Bazley's matrices for the lowest ¹Fᵒ state of Si¹²⁺

In the continuum, with a fixed nucleus, in units of 1/14 bohr and 196 hartree,
H = p₁²/2 + p₂²/2 − 1/r₁ − 1/r₂ + 1/(14r₁₂).
Bound E, the bottom of the spectrum with L = 3, S = 0 and odd parity.

Final and intermediate bounds are rounded outwards (lower ones down, upper ones up), with their coefficients rounded in the safe direction. Gaps come from the printed bounds.

1. No repulsion. The lowest ¹Fᵒ levels Eₖ are −17/32 (1s4f), −13/25 (1s5f), −37/72 (1s6f) and −25/49 (1s7f), with the continuum at −1/2, so E ≥ −0.53125. The radial functions, before normalizing, are
1s: e^(−r); 4f: r³e^(−r/4); 5f: (20r³ − r⁴)e^(−r/5); 6f: (648r³ − 54r⁴ + r⁵)e^(−r/6).

2. The matrix B of r₁₂. With x < y the two radii, r₁₂'s Legendre series contains (x²/(3y) + y)P₀ and (x⁵/(9y⁴) − x³/(5y²))P₃. Call their direct and exchange radial integrals Dₖ and Xₖ. For example, the 1s cloud, spherically averaged, lies at a mean distance r + 1/r − (1/r + 1/2)e^(−2r) from a point at radius r.
B₁₁ = D₀ + X₃/7 ≈ 18.0625, with D₀ ≈ 18.0625, X₃ ≈ −0.000048
B₁₂ = D₀ + X₃/7 ≈ −5.30124, with D₀ ≈ −5.30123, X₃ ≈ −0.000042
B₂₂ = D₀ + X₃/7 ≈ 31.5400, with D₀ ≈ 31.5400, X₃ ≈ −0.000037
B₁₃ = D₀ + X₃/7 ≈ −1.94841, with D₀ ≈ −1.948401, X₃ ≈ −0.000035
B₂₃ = D₀ + X₃/7 ≈ −9.00307, with D₀ ≈ −9.003063, X₃ ≈ −0.000031
B₃₃ = D₀ + X₃/7 ≈ 48.0278, with D₀ ≈ 48.0278, X₃ ≈ −0.000026

3. Projecting the repulsion. On any span of these states, 1/(14r₁₂) ≥ B⁻¹/14 by Cauchy–Schwarz, while states outside it keep at least the next bare level. With 1s4f alone, B₁₁ ≤ 18.063 gives E ≥ min(−17/32 + 1/(14·18.063), −13/25) ≥ −0.527296.
For more states, let M = 14B + diag(1/(Eₖ − e)). By Sylvester's law of inertia, the projected operator has as many levels below e as there are Eₖ < e, less the number of M's negative pivots. Each M below comes from the rounded B, and its pivots have the same signs with the exact B.
With 1s5f added, at e = −0.527142, above one bare level, M ≈ [9.4475, −74.21736; −74.21736, 581.5768] has pivots 9.45, −1.46. So E ≥ −0.527142.
With 1s6f added, at e = −0.527098, above one bare level, M ≈ [12.0272, −74.21736, −27.27774; −74.21736, 582.4448, −126.04298; −27.27774, −126.04298, 748.0945] has pivots 12.0, 124, −9.97. So E ≥ −0.527098.
Likewise, at e = −0.517445, above two bare levels, M ≈ [180.4375, −74.21736, −27.27774; −74.21736, 50.1706, −126.04298; −27.27774, −126.04298, 953.5953] has pivots 180, 19.6, −9.67, so the second ¹Fᵒ level is at least −0.517445.

4. A trial state. Couple the orbitals e^(−13r) (s) and r³e^(−3r) (f), which have ⟨p²⟩ = 169 and 9, and ⟨1/r⟩ = 13 and 3/4.
The first has the potential 1/r − (1/r + 13)e^(−26r), which over the second's radial density (8748r⁸/35)e^(−6r) gives F⁰ ≈ 3/4 − 0.00000115 − 0.00000372 ≈ 0.7499951. Slater's other integral is G³ ≈ 0.0001082, and 1/r₁₂ gives F⁰ + G³/7 ≈ 0.750011.
Multiplying the exponents by t gives ⟨H⟩ ≤ 89t² − 13.69642t, whose minimum at t ≈ 0.07695 proves E ≤ −0.526943.

Result: −0.527098 ≤ E ≤ −0.526943. Relative to the trial energy's rise above step 1, 0.004307, the gaps are 8.2% (one state), 4.6% (two states) and 3.6% (three states). Removing the outer particle within this sector takes between 5.280 and 5.312 hartrees.

Second case. Bazley's matrices for the lowest ¹Fᵒ state of Ar¹⁶⁺. With a fixed nucleus, in units of 1/18 bohr and 324 hartree,
H = p₁²/2 + p₂²/2 − 1/r₁ − 1/r₂ + 1/(18r₁₂).

1. No repulsion. As in the last case.

2. The matrix B of r₁₂. As in the last case.

3. Projecting the repulsion. On any span of these states, 1/(18r₁₂) ≥ B⁻¹/18 by Cauchy–Schwarz, while states outside it keep at least the next bare level. With 1s4f alone, B₁₁ ≤ 18.063 gives E ≥ min(−17/32 + 1/(18·18.063), −13/25) ≥ −0.528175.
For more states, let M = 18B + diag(1/(Eₖ − e)).
With 1s5f added, at e = −0.528045, above one bare level, M ≈ [13.1125, −95.42232; −95.42232, 692.0208] has pivots 13.1, −2.39. So E ≥ −0.528045.
With 1s6f added, at e = −0.528007, above one bare level, M ≈ [16.7685, −95.42232, −35.07138; −95.42232, 692.6107, −162.05526; −35.07138, −162.05526, 935.3314] has pivots 16.8, 150, −12.2. So E ≥ −0.528007.
Likewise, at e = −0.518014, above two bare levels, M ≈ [249.5735, −95.42232, −35.07138; −95.42232, 64.1953, −162.05526; −35.07138, −162.05526, 1106.9181] has pivots 250, 27.7, −9.03, so the second ¹Fᵒ level is at least −0.518014.

4. A trial state. Couple the orbitals e^(−17r) (s) and r³e^(−4r) (f), which have ⟨p²⟩ = 289 and 16, and ⟨1/r⟩ = 17 and 1.
The first has the potential 1/r − (1/r + 17)e^(−34r), which over the second's radial density (1048576r⁸/315)e^(−8r) gives F⁰ ≈ 1 − 0.0000017 − 0.0000056 ≈ 0.999993. Slater's other integral is G³ ≈ 0.000162, and 1/r₁₂ gives F⁰ + G³/7 ≈ 1.00002.
Multiplying the exponents by t gives ⟨H⟩ ≤ 152.5t² − 17.94444t, whose minimum at t ≈ 0.05883 proves E ≤ −0.527873.

Result: −0.528007 ≤ E ≤ −0.527873. Relative to the trial energy's rise above step 1, 0.003377, the gaps are 8.9% (one state), 5.1% (two states) and 4.0% (three states). Removing the outer particle within this sector takes between 9.030 and 9.075 hartrees.

Third case. Bazley's matrices for the lowest ¹Fᵒ state of Fe²⁴⁺. With a fixed nucleus, in units of 1/26 bohr and 676 hartree,
H = p₁²/2 + p₂²/2 − 1/r₁ − 1/r₂ + 1/(26r₁₂).

1. No repulsion. As in the last case.

2. The matrix B of r₁₂. As in the last case.

3. Projecting the repulsion. On any span of these states, 1/(26r₁₂) ≥ B⁻¹/26 by Cauchy–Schwarz, while states outside it keep at least the next bare level. With 1s4f alone, B₁₁ ≤ 18.063 gives E ≥ min(−17/32 + 1/(26·18.063), −13/25) ≥ −0.529121.
For more states, let M = 26B + diag(1/(Eₖ − e)).
With 1s5f added, at e = −0.529025, above one bare level, M ≈ [20.1868, −137.83224; −137.83224, 930.8433] has pivots 20.2, −10.3. So E ≥ −0.529025.
With 1s6f added, at e = −0.528996, above one bare level, M ≈ [25.9693, −137.83224, −50.65866; −137.83224, 931.2005, −234.07982; −50.65866, −234.07982, 1314.9168] has pivots 26.0, 200, −50.9. So E ≥ −0.528996.
Likewise, at e = −0.518627, above two bare levels, M ≈ [390.4045, −137.83224, −50.65866; −137.83224, 91.7079, −234.07982; −50.65866, −234.07982, 1459.7774] has pivots 390, 43.0, −21.6, so the second ¹Fᵒ level is at least −0.518627.

4. A trial state. Couple the orbitals e^(−21r) (s) and r³e^(−5r) (f), which have ⟨p²⟩ = 441 and 25, and ⟨1/r⟩ = 21 and 5/4.
The first has the potential 1/r − (1/r + 21)e^(−42r), which over the second's radial density (1562500r⁸/63)e^(−10r) gives F⁰ ≈ 5/4 − 0.0000023 − 0.0000076 ≈ 1.24999. Slater's other integral is G³ ≈ 0.00022, and 1/r₁₂ gives F⁰ + G³/7 ≈ 1.25002.
Multiplying the exponents by t gives ⟨H⟩ ≤ 233t² − 22.20192t, whose minimum at t ≈ 0.04764 proves E ≤ −0.528889.

Result: −0.528996 ≤ E ≤ −0.528889. Relative to the trial energy's rise above step 1, 0.002361, the gaps are 9.8% (one state), 5.8% (two states) and 4.5% (three states). Removing the outer particle within this sector takes between 19.528 and 19.602 hartrees.